Euler–Rayleigh sums for a finite-range well in five dimensions

(a) A particle in five dimensions has H = p² − λv, with ħ = 1, v = 1/r + 1 for r < 1 and v = 0 beyond. Enclose the coupling λ₁ above which it has a negative level with angular momentum ℓ = 3. Also bound the next such coupling λ₂ with the same symmetry.
(b) As in (a), with v = 1/r + 2 in place of 1/r + 1.
(c) As in (a), with v = 1/r + 3 in place of 1/r + 1.

Bounds are rounded outwards (lower ones down, upper ones up). Gaps and percentages come from the rounded numbers as printed.

(a) Writing ψ = r³Yf(r), with Y a spherical harmonic, makes f a radial function in 11 dimensions, with ∇²f = f″ + 10f′/r and weight r¹⁰. At zero energy f ∝ 1/r⁹ outside, so f′(1) = −9f(1). The regular solution of −∇²f = λvf is Σ(−λ)ᵏfₖ, with f₀ = 1, and each rⁿ in vfₖ puts rⁿ⁺²/((n + 2)(n + 11)) into fₖ₊₁. With cₖ = fₖ(1) + fₖ′(1)/9, Σ(−λ)ᵏcₖ is entire of order ½ and equals Π(1 − λ/λⱼ). Newton's identities give sₖ = Σλⱼ⁻ᵏ, and sₖ^(−1/k) < λ₁ < sₖ₋₁/sₖ.

Order 1:
  f₁ = r/10 + r²/22
  c₁ = 1/9 + 1/18 = 1/6
  s₁ = c₁ = 1/6
so λ₁ ≥ 6.

Order 2:
  f₂ = r²/220 + 2r³/495 + r⁴/1144
  c₂ = 1/180 + 8/1485 + 1/792 = 29/2376
  s₂ = c₁s₁ − 2c₂ = 1/36 − 29/1188 = 1/297
so λ₁ ≥ 17.2 and λ₁ ≤ 49.5.

Order 3:
  f₃ = r³/7920 + 17r⁴/102960 + 23r⁵/327600 + r⁶/102960
  c₃ = 1/5940 + 17/71280 + 23/210600 + 1/61776 = 137/257400
  s₃ = c₁s₂ − c₂s₁ + 3c₃ = 1/1782 − 29/14256 + 137/85800 = 191/1544400
so λ₁ ≥ 20 and λ₁ ≤ 27.3.

So 20.0 ≤ λ₁ ≤ 27.3, a gap of 34% of λ₁ itself. Numerically (uncertified) λ₁ ≈ 21.36. On the same scale the lower bounds 6.0, 17.2 and 20.0 miss it by 72%, 19% and 6.4%, and the upper bounds 49.5 and 27.3 by 132% and 28%.

Removing the first term from s₃, which works best, gives λ₂ ≥ (191/1544400 − 1/27.3³)^(−1/3) ≥ 23.7, against about 40.8 (uncertified).

(b) Order 1:
  f₁ = r/10 + r²/11
  c₁ = 1/9 + 1/9 = 2/9
  s₁ = c₁ = 2/9
so λ₁ ≥ 4.5.

Order 2:
  f₂ = r²/220 + 4r³/495 + r⁴/286
  c₂ = 1/180 + 16/1485 + 1/198 = 127/5940
  s₂ = c₁s₁ − 2c₂ = 4/81 − 127/2970 = 59/8910
so λ₁ ≥ 12.2 and λ₁ ≤ 33.6.

Order 3:
  f₃ = r³/7920 + 17r⁴/51480 + 23r⁵/81900 + r⁶/12870
  c₃ = 1/5940 + 17/35640 + 23/52650 + 1/7722 = 2807/2316600
  s₃ = c₁s₂ − c₂s₁ + 3c₃ = 59/40095 − 127/26730 + 2807/772200 = 7409/20849400
so λ₁ ≥ 14.11 and λ₁ ≤ 18.64.

So 14.11 ≤ λ₁ ≤ 18.64, a gap of 30% of λ₁ itself. Numerically (uncertified) λ₁ ≈ 14.889. On the same scale the lower bounds 4.50, 12.20 and 14.11 miss it by 70%, 18% and 5.2%, and the upper bounds 33.60 and 18.64 by 126% and 25%.

Removing the first term from s₃, which works best, gives λ₂ ≥ (7409/20849400 − 1/18.64³)^(−1/3) ≥ 17, against about 29.8 (uncertified).

(c) Order 1:
  f₁ = r/10 + 3r²/22
  c₁ = 1/9 + 1/6 = 5/18
  s₁ = c₁ = 5/18
so λ₁ ≥ 3.6.

Order 2:
  f₂ = r²/220 + 2r³/165 + 9r⁴/1144
  c₂ = 1/180 + 8/495 + 1/88 = 131/3960
  s₂ = c₁s₁ − 2c₂ = 25/324 − 131/1980 = 49/4455
so λ₁ ≥ 9.5 and λ₁ ≤ 25.3.

Order 3:
  f₃ = r³/7920 + 17r⁴/34320 + 23r⁵/36400 + 3r⁶/11440
  c₃ = 1/5940 + 17/23760 + 23/23400 + 1/2288 = 593/257400
  s₃ = c₁s₂ − c₂s₁ + 3c₃ = 49/16038 − 131/14256 + 593/85800 = 32423/41698800
so λ₁ ≥ 10.87 and λ₁ ≤ 14.15.

So 10.87 ≤ λ₁ ≤ 14.15, a gap of 29% of λ₁ itself. Numerically (uncertified) λ₁ ≈ 11.419. On the same scale the lower bounds 3.60, 9.50 and 10.87 miss it by 68%, 17% and 4.8%, and the upper bounds 25.30 and 14.15 by 122% and 24%.

Removing the first term from s₃, which works best, gives λ₂ ≥ (32423/41698800 − 1/14.15³)^(−1/3) ≥ 13.3, against about 23.4 (uncertified).